Three-index conditions on a few orbitals: dioxirane (CH₂O₂) with C–O at 1.5 Å, (8e, 8o)

The model geometry is C2v, with these bond lengths in Å: each C–O 1.37; O1–O2 1.47; each C–H 1.09. Angle: H1–C–O1 117°. Dihedral: H1–C–O1–O2 about −109°. From there C–O1 and C–O2 are set to 1.5 Å, with the other exactly given coordinates fixed. H is the Coulomb Hamiltonian of 8 electrons in the 8 natural orbitals of a ¹A₁ CASSCF/cc-pVDZ solution, with 8 inner orbitals (4 a₁, 1 a₂, 2 b₁, 1 b₂) kept full. This finite model is defined by its integrals in double precision, and its lower bounds say nothing about the continuum.

Orbitals (C2v labels; main atomic weights):
1 (a₁): σ(C–H); C 2s 45%, H 1s 40%
2 (b₂): σ(C–H); C 2p 55%, H 1s 44%
3 (a₁): σ(C–O); O 2p 66%, C 2p 26%
4 (b₁): σ(C–O); O 2p 63%, C 2p 36%
5 (b₁): σ*(C–O); C 2p 58%, O 2p 36%
6 (a₁): σ*(C–O); C 2s 30%, C 2p 28%, O 2p 27%
7 (b₂): σ*(C–H); H 1s 53%, C 2p 37%
8 (a₁): σ*(C–H); H 1s 52%, C 2p 24%

The determinant Φ with occupations |22220000⟩ lies at −188.5905 hartree. E is H's lowest singlet eigenvalue, in millihartree (mEh) from there, and −E will be called the correlation energy. On which orbitals must T1 and T2′ be imposed to mend the DQG lower bound?

Energy bounds are rounded outwards (lower ones down, upper ones up). The gaps and percentages that follow come from the printed numbers.

⟨H⟩ is linear in the one- and two-electron density matrices (the moments), so its minimum under conditions that every state obeys is a lower bound, here certified in interval arithmetic. The minimizing moments are called the optimum. With annihilators a, occupations n = a†a and their total N, ⟨B†B⟩ ≥ 0 for any linear combination B of monomials aa (D), a†a† (Q) or a†a (G). For aaa (T1) or a†aa (T2), the three-electron terms cancel in ⟨B†B + BB†⟩ ≥ 0. T2′ is ⟨B†B + CC†⟩ ≥ 0, where C is of type a†aa and B adds single annihilators to it. The moments are spin-invariant, and obey the sum rules ⟨X(N − 8)⟩ = ⟨XS_z⟩ = 0 for X = 1 or a†a.

Full CI (492 ¹A₁ functions) gives a state Ψ with the leading weights |22220000⟩ 0.935, |22111100⟩ 0.017, |22202000⟩ 0.014, |11220011⟩ 0.0053, |22020200⟩ 0.0041, |20220020⟩ 0.0038 and occupations 1.982, 1.977, 1.965, 1.943, 0.056, 0.038, 0.020, 0.020. Ψ proves E ≤ −110.106 and is numerically exact, so a lower bound's gap to that is its own slack. DQG gives E ≥ −125.79 in 0.2 s, a gap of 15.684 mEh, or 14% of the correlation energy.

Restricted to k orbitals, T1 and T2′ are matrices with one row for each operator, or k(2k² − k + 1) spin-adapted rows. The DQG optimum, with (uncertified) occupations 1.974, 1.974, 1.963, 1.936, 0.063, 0.041, 0.025, 0.025, violates them by over 10⁻⁵ on 3 of the 28 pairs, 36 of the 56 triples and 66 of the 70 quadruples of orbitals. An eigenvalue is the least value of a condition's mean square over B with coefficients of norm 1. Each line below adds the conditions on one of the most violated sets to DQG, or on all sets of a size at once, as separate matrices.
orbitals | rows | lowest eigenvalue | E ≥ | DQG gap closed
{1,7} | 14 | −0.0045 | −125.64 | 1.0%
{2,6} | 14 | −0.0034 | −125.75 | 0.3%
{1,3,7} | 48 | −0.0053 | −125.58 | 1.3%
{1,4,7} | 48 | −0.0046 | −125.59 | 1.3%
{1,7,8} | 48 | −0.0046 | −125.62 | 1.1%
{1,3,6,8} | 116 | −0.011 | −123.89 | 12%
{2,4,5,7} | 116 | −0.0058 | −125.22 | 3.6%
{1,4,5,8} | 116 | −0.0056 | −125.18 | 3.9%
{3,4,5,6} | 116 | −0.0055 | −124.92 | 5.5%
all pairs | 392 | – | −125.63 | 1.0%
all triples | 2688 | – | −124.32 | 9.4%
all quadruples | 8120 | – | −121.20 | 29%

Now grow the best of those quadruples, 1 [σ(C–H)], 3 [σ(C–O)], 6 [σ*(C–O)] and 8 [σ*(C–H)], by adding each time the orbital that exposes the lowest eigenvalue. The DQG optimum violates T1 on the set. Take B₁ = a₈↑a₃↓a₃↑, B₂ = a₈↑a₃↑a₁↓ and B₃ = a₈↑a₃↓a₁↑ (braces are anticommutators).
rounded mean of | Ψ | DQG
{B₁†, B₁} = n₃↑n₃↓n₈↑ + (1−n₃↑)(1−n₃↓)(1−n₈↑) = 1 − n₃↑ − n₃↓ − n₈↑ + n₃↑n₃↓ + n₃↑n₈↑ + n₃↓n₈↑ | 0.0143 | 0.0110
{B₂†, B₂} = n₁↓n₃↑n₈↑ + (1−n₁↓)(1−n₃↑)(1−n₈↑) | 0.0051 | 0.0033
{B₃†, B₃} = n₁↑n₃↓n₈↑ + (1−n₁↑)(1−n₃↓)(1−n₈↑) | 0.0039 | 0.0017
{B₁†, B₂} = −[n₃↑n₈↑ − (1−n₃↑)(1−n₈↑)]a†₃↓a₁↓ = (1 − n₃↑ − n₈↑)a†₃↓a₁↓ | 0.0021 | 0.0035
{B₁†, B₃} = [n₃↓n₈↑ − (1−n₃↓)(1−n₈↑)]a†₃↑a₁↑ = −(1 − n₃↓ − n₈↑)a†₃↑a₁↑ | −0.0029 | −0.0040
{B₂†, B₃} = [n₈↑ + (1−n₈↑)]a†₁↓a†₃↑a₃↓a₁↑ = a†₁↓a†₃↑a₃↓a₁↑ | −0.0005 | 0.0008
For B = B₁ − B₂ + 2B₃, the last column gives ⟨B†B + BB†⟩ = 0.0110 + 0.0033 + 4×0.0017 − 2×0.0035 − 4×0.0040 − 4×0.0008 = −0.0051, against 0.0212 in Ψ.
The DQG optimum violates T2′ on the set. Take B₁ = a†₁↓a₈↑a₃↑, B₂ = a†₃↓a₈↑a₁↑ and B₃ = a†₁↓a₆↑a₁↑.
rounded mean of | Ψ | DQG
{B₁†, B₁} = (1−n₁↓)n₃↑n₈↑ + n₁↓(1−n₃↑)(1−n₈↑) = n₁↓ − n₁↓n₃↑ − n₁↓n₈↑ + n₃↑n₈↑ | 0.0194 | 0.0172
{B₂†, B₂} = n₁↑(1−n₃↓)n₈↑ + (1−n₁↑)n₃↓(1−n₈↑) | 0.0038 | 0.0035
{B₃†, B₃} = n₁↑(1−n₁↓)n₆↑ + (1−n₁↑)n₁↓(1−n₆↑) | 0.0051 | 0.0009
{B₁†, B₂} = −[n₈↑ + (1−n₈↑)]a†₃↑a†₃↓a₁↓a₁↑ = −a†₃↑a†₃↓a₁↓a₁↑ | −0.0019 | −0.0036
{B₁†, B₃} = [(1−n₁↓) + n₁↓]a†₃↑a†₈↑a₆↑a₁↑ = a†₃↑a†₈↑a₆↑a₁↑ | −0.0038 | −0.0036
{B₂†, B₃} = −[n₁↑ + (1−n₁↑)]a†₁↓a†₈↑a₆↑a₃↓ = −a†₁↓a†₈↑a₆↑a₃↓ | −0.0005 | −0.0019
For B = B₁ + 2B₂ + 3B₃, the last column gives ⟨B†B + BB†⟩ = 0.0172 + 4×0.0035 + 9×0.0009 − 4×0.0036 − 6×0.0036 − 12×0.0019 = −0.0195, against 0.0441 in Ψ. With 116 rows on {1,3,6,8} (0.3 s), E ≥ −123.89: 12% of the DQG gap is closed.

Adding orbital 2, 4, 5 or 7 would expose an eigenvalue of −0.0039, −0.0028, −0.0041 or −0.0035, so 5 [σ*(C–O)] is next. The previous optimum violates T1 on the enlarged set. Take B₁ = a₅↓a₅↑a₃↑, B₂ = a₆↓a₆↑a₁↑ and B₃ = a₆↓a₆↑a₃↑, with {B₁†, B₂} = 0.
rounded mean of | Ψ | optimum
{B₁†, B₁} = n₃↑n₅↑n₅↓ + (1−n₃↑)(1−n₅↑)(1−n₅↓) = 1 − n₃↑ − n₅↑ − n₅↓ + n₃↑n₅↑ + n₃↑n₅↓ + n₅↑n₅↓ | 0.0211 | 0.0253
{B₂†, B₂} = n₁↑n₆↑n₆↓ + (1−n₁↑)(1−n₆↑)(1−n₆↓) | 0.0150 | 0.0169
{B₃†, B₃} = n₃↑n₆↑n₆↓ + (1−n₃↑)(1−n₆↑)(1−n₆↓) | 0.0067 | 0.0044
{B₁†, B₃} = [n₃↑ + (1−n₃↑)]a†₅↑a†₅↓a₆↓a₆↑ = a†₅↑a†₅↓a₆↓a₆↑ | 0.0098 | 0.0105
{B₂†, B₃} = [n₆↑n₆↓ − (1−n₆↑)(1−n₆↓)]a†₁↑a₃↑ = −(1 − n₆↑ − n₆↓)a†₁↑a₃↑ | 0.0036 | 0.0044
For B = B₁ + B₂ − 3B₃, the last column gives ⟨B†B + BB†⟩ = 0.0253 + 0.0169 + 9×0.0044 − 6×0.0105 − 6×0.0044 = −0.0076, against 0.0160 in Ψ.
The previous optimum violates T2′ on the enlarged set. Take B₁ = a†₆↓a₅↑a₃↑ and B₂ = a†₅↓a₆↑a₃↑.
rounded mean of | Ψ | optimum
{B₁†, B₁} = n₃↑n₅↑(1−n₆↓) + (1−n₃↑)(1−n₅↑)n₆↓ = n₆↓ + n₃↑n₅↑ − n₃↑n₆↓ − n₅↑n₆↓ | 0.0210 | 0.0226
{B₂†, B₂} = n₃↑(1−n₅↓)n₆↑ + (1−n₃↑)n₅↓(1−n₆↑) | 0.0067 | 0.0031
{B₁†, B₂} = −[n₃↑ + (1−n₃↑)]a†₅↑a†₅↓a₆↓a₆↑ = −a†₅↑a†₅↓a₆↓a₆↑ | −0.0098 | −0.0105
In the last column the cross term's size exceeds the Cauchy–Schwarz limit √(0.0226×0.0031) = 0.0084. For B = B₁ + 2B₂, ⟨B†B + BB†⟩ = 0.0226 + 4×0.0031 − 4×0.0105 = −0.0070, against 0.0086 in Ψ. With 230 rows on {1,3,5,6,8} (0.7 s), E ≥ −122.72: 20% of the DQG gap is closed.

Adding orbital 2, 4 or 7 would expose an eigenvalue of −0.0043, −0.0099 or −0.0037, so 4 [σ(C–O)] is next. The previous optimum violates T1 on the enlarged set. Take B₁ = a₆↑a₄↓a₄↑ and B₂ = a₅↑a₄↑a₃↓.
rounded mean of | Ψ | optimum
{B₁†, B₁} = n₄↑n₄↓n₆↑ + (1−n₄↑)(1−n₄↓)(1−n₆↑) = 1 − n₄↑ − n₄↓ − n₆↑ + n₄↑n₄↓ + n₄↑n₆↑ + n₄↓n₆↑ | 0.0209 | 0.0217
{B₂†, B₂} = n₃↓n₄↑n₅↑ + (1−n₃↓)(1−n₄↑)(1−n₅↑) | 0.0078 | 0.0059
{B₁†, B₂} = −[n₄↑ + (1−n₄↑)]a†₄↓a†₆↑a₅↑a₃↓ = −a†₄↓a†₆↑a₅↑a₃↓ | 0.0109 | 0.0123
In the last column the cross term's size exceeds the Cauchy–Schwarz limit √(0.0217×0.0059) = 0.0113. For B = B₁ − 2B₂, ⟨B†B + BB†⟩ = 0.0217 + 4×0.0059 − 4×0.0123 = −0.0039, against 0.0085 in Ψ.
The previous optimum violates T2′ on the enlarged set. Take B₁ = a†₆↓a₅↑a₃↑ and B₂ = a†₅↓a₅↑a₄↑.
rounded mean of | Ψ | optimum
{B₁†, B₁} = n₃↑n₅↑(1−n₆↓) + (1−n₃↑)(1−n₅↑)n₆↓ = n₆↓ + n₃↑n₅↑ − n₃↑n₆↓ − n₅↑n₆↓ | 0.0210 | 0.0224
{B₂†, B₂} = n₄↑n₅↑(1−n₅↓) + (1−n₄↑)(1−n₅↑)n₅↓ | 0.0079 | 0.0048
{B₁†, B₂} = −[n₅↑ + (1−n₅↑)]a†₃↑a†₅↓a₆↓a₄↑ = −a†₃↑a†₅↓a₆↓a₄↑ | 0.0109 | 0.0123
In the last column the cross term's size exceeds the Cauchy–Schwarz limit √(0.0224×0.0048) = 0.0104. For B = B₁ − 2B₂, ⟨B†B + BB†⟩ = 0.0224 + 4×0.0048 − 4×0.0123 = −0.0076, against 0.0090 in Ψ. With 402 rows on {1,3,4,5,6,8} (1.5 s), E ≥ −117.12: 55% of the DQG gap is closed.

Adding orbital 2 or 7 would expose an eigenvalue of −0.0027 or −0.0026, so 2 [σ(C–H)] is next. With 644 rows on {1,2,3,4,5,6,8} (1.9 s), E ≥ −115.39: 66% of the DQG gap is closed.

Orbital 7 [σ*(C–H)] comes last. With 968 rows on {1,2,3,4,5,6,7,8} (2.7 s), E ≥ −110.421: 98% of the DQG gap is closed, and 0.315 mEh (0.29% of the correlation energy) is left.

Leaving one orbital out loses part of the full gain, from DQG to T1 and T2′ on all orbitals:
orbital | occupation in Ψ | E ≥ | share of the full gain lost
1 [σ(C–H)] | 1.982 | −119.51 | 59%
2 [σ(C–H)] | 1.977 | −115.42 | 33%
3 [σ(C–O)] | 1.965 | −116.49 | 39%
4 [σ(C–O)] | 1.943 | −115.64 | 34%
5 [σ*(C–O)] | 0.056 | −116.08 | 37%
6 [σ*(C–O)] | 0.038 | −117.64 | 47%
7 [σ*(C–H)] | 0.020 | −115.39 | 32%
8 [σ*(C–H)] | 0.020 | −117.50 | 46%

So 6 of the 8 orbitals, with 42% of the rows, bring 56% of what all 8 gain.